The total spin of the ground state of a Heisenberg magnet on a tree of five sites

Site i has spin sᵢ and spin vector Sᵢ (ħ = 1). How large can the total spin of a ground state be, and how much does a larger spin cost?
  (a) H = 3S₁·S₂ + 3S₂·S₃ + 3S₂·S₄ + S₄·S₅, with all spins 1
  (b) H = 2S₁·S₂ + 2S₂·S₃ + 2S₂·S₄ + S₄·S₅, with spin 1/2 on sites 1, 2 and 3; 1 on sites 4 and 5
  (c) H = S₁·S₂ + S₂·S₃ + 2S₂·S₄ + S₄·S₅, with spin 1/2 on sites 1, 3, 4 and 5; 3/2 on site 2
  (d) H = 3S₁·S₂ + 3S₂·S₃ + 3S₂·S₄ + 2S₄·S₅, with all spins 1

Bounds are rounded outwards (lower ones down, upper ones up). Percentages come from the rounded numbers as printed.

(a) First take the state with
  S₁ + S₃ + S₄ (spin 3) and S₂ + S₅ (spin 2) coupled to spin 1 up, with scalar product −8 and ⟨S₁ᶻ⟩ = ⟨S₃ᶻ⟩ = ⟨S₄ᶻ⟩ = 2/3, ⟨S₂ᶻ⟩ = ⟨S₅ᶻ⟩ = −1/2
In a group of sites at its largest spin p, Sᵢ acts as sᵢ/p times the group's spin, and an inner bond gives sᵢsⱼ. The moments follow from a rule: if spins p and q are coupled to total spin S with Sᶻ = S, the first has the mean z component [S(S+1) + p(p+1) − q(q+1)]/(2S + 2). This gives ⟨H⟩ = 3·(−4/3) + 3·(−4/3) + 3·(−4/3) − 4/3 = −40/3 ≤ −13.3333.

If the spins of two groups of sites add up to p ≥ q, the scalar product of their spin vectors is at least −q(p + 1). Two groups of sites whose spins add up to p and q have, at total spin S, a scalar product of at least [S(S+1) − p(p+1) − q(q+1)]/2. When a block's field μ equals one of its allowed values of S, S(S+1)/2 − μS is least there. A multiplet of spin 3 or more has a member with Σᵢ Sᵢᶻ ≥ 3. On it, write H as the sum of the left sides in
  S₂·S₄ ≥ −1·2 = −2
  S₄·S₅ − 2(S₄ + S₅)ᶻ ≥ (6 − 2·2)/2 − 4 = −3
  S₂·(S₁ + S₃) − 2(S₁ + S₂ + S₃)ᶻ ≥ (6 − 2 − 6)/2 − 4 = −5
  2S₂·(S₁ + S₃ + S₄) ≥ −2·1·4 = −8
  2Σᵢ Sᵢᶻ ≥ 6
The shared terms add up: 1 + 2 = 3 for S₂·S₄, S₁·S₂, S₂·S₃; −1·2 + 2 = 0 for S₄ᶻ, S₅ᶻ, S₂ᶻ, S₁ᶻ, S₃ᶻ. So its energy is at least −12.

Every ground state therefore has spin at most 2, and reaching spin 3 costs at least −12 + 40/3 = 4/3 ≥ 1.3333. Numerically (uncertified) the two energies are −13.463 and −11.141, so that is 57% of the true cost.

(b) First take the state with
  S₂ + S₅ (spin 3/2) and S₁ + S₃ + S₄ (spin 2) coupled to spin 1/2 up, with scalar product −9/2 and ⟨S₁ᶻ⟩ = ⟨S₃ᶻ⟩ = 1/4, ⟨S₂ᶻ⟩ = −1/6, ⟨S₄ᶻ⟩ = 1/2, ⟨S₅ᶻ⟩ = −1/3
This gives ⟨H⟩ = 2·(−3/8) + 2·(−3/8) + 2·(−3/4) − 3/2 = −9/2 = −4.5.

A multiplet of spin 3/2 or more has a member with Σᵢ Sᵢᶻ ≥ 3/2. On it, write H as the sum of the left sides in
  (2/3)S₂·S₄ ≥ −(2/3)·(1/2)·2 = −2/3
  S₄·S₅ − (S₄ + S₅)ᶻ ≥ (2 − 2·2)/2 − 1 = −2
  (2/3)[S₂·(S₁ + S₃) − (3/2)(S₁ + S₂ + S₃)ᶻ] ≥ (2/3)[(15/4 − 3/4 − 2)/2 − 9/4] = −7/6
  (4/3)S₂·(S₁ + S₃ + S₄) ≥ −(4/3)·(1/2)·3 = −2
  Σᵢ Sᵢᶻ ≥ 3/2
Here 2/3 + 4/3 = 2 for S₂·S₄, S₁·S₂, S₂·S₃; −1 + 1 = 0 for S₄ᶻ, S₅ᶻ; −(2/3)·(3/2) + 1 = 0 for S₂ᶻ, S₁ᶻ, S₃ᶻ. So its energy is at least −13/3 ≥ −4.3334.

Every ground state therefore has spin 1/2, and reaching spin 3/2 costs at least −13/3 + 9/2 = 1/6 ≥ 0.1666. Numerically the two energies are −4.677 and −3.935, so that is 22% of the true cost.

(c) First take the state with
  S₁ + S₃ + S₄ (spin 3/2) and S₂ coupled to spin 0, with scalar product −15/4
  S₅ᶻ = 1/2
A bond between separate factors of the state gives ⟨Sᵢᶻ⟩⟨Sⱼᶻ⟩. This gives ⟨H⟩ = −5/4 − 5/4 + 2·(−5/4) = −5.

A multiplet of spin 3/2 or more has a member with Σᵢ Sᵢᶻ ≥ 3/2. On it, write H as the sum of the left sides in
  −S₅ᶻ ≥ −1/2
  S₂·(S₁ + S₃ + S₄) − (S₁ + S₂ + S₃ + S₄)ᶻ ≥ (2 − 2·(15/4))/2 − 1 = −15/4
  S₄·(S₂ + S₅) ≥ −(1/2)·3 = −3/2
  Σᵢ Sᵢᶻ ≥ 3/2
Here −1 + 1 = 0 for S₅ᶻ, S₂ᶻ, S₁ᶻ, S₃ᶻ, S₄ᶻ; 1 + 1 = 2 for S₂·S₄. So its energy is at least −17/4 = −4.25.

Every ground state therefore has spin 1/2, and reaching spin 3/2 costs at least −17/4 + 5 = 3/4 = 0.75. Numerically the two energies are −5.092 and −3.919, so that is 64% of the true cost.

(d) First take the state with
  S₁ + S₃ + S₄ (spin 3) and S₂ + S₅ (spin 2) coupled to spin 1 up, with scalar product −8 and ⟨S₁ᶻ⟩ = ⟨S₃ᶻ⟩ = ⟨S₄ᶻ⟩ = 2/3, ⟨S₂ᶻ⟩ = ⟨S₅ᶻ⟩ = −1/2
This gives ⟨H⟩ = 3·(−4/3) + 3·(−4/3) + 3·(−4/3) + 2·(−4/3) = −44/3 ≤ −14.6666.

A multiplet of spin 3 or more has a member with Σᵢ Sᵢᶻ ≥ 3. On it, write H as the sum of the left sides in
  2S₂·S₄ ≥ −2·1·2 = −4
  2[S₄·S₅ − 2(S₄ + S₅)ᶻ] ≥ 2[(6 − 2·2)/2 − 4] = −6
  2[S₂·(S₁ + S₃) − 2(S₁ + S₂ + S₃)ᶻ] ≥ 2[(6 − 2 − 6)/2 − 4] = −10
  S₂·(S₁ + S₃ + S₄) ≥ −1·4 = −4
  4Σᵢ Sᵢᶻ ≥ 12
Here 2 + 1 = 3 for S₂·S₄, S₁·S₂, S₂·S₃; −2·2 + 4 = 0 for S₄ᶻ, S₅ᶻ, S₂ᶻ, S₁ᶻ, S₃ᶻ. So its energy is at least −12.

Every ground state therefore has spin at most 2, and reaching spin 3 costs at least −12 + 44/3 = 8/3 ≥ 2.6666. Numerically the two energies are −15.087 and −10.377, so that is 57% of the true cost.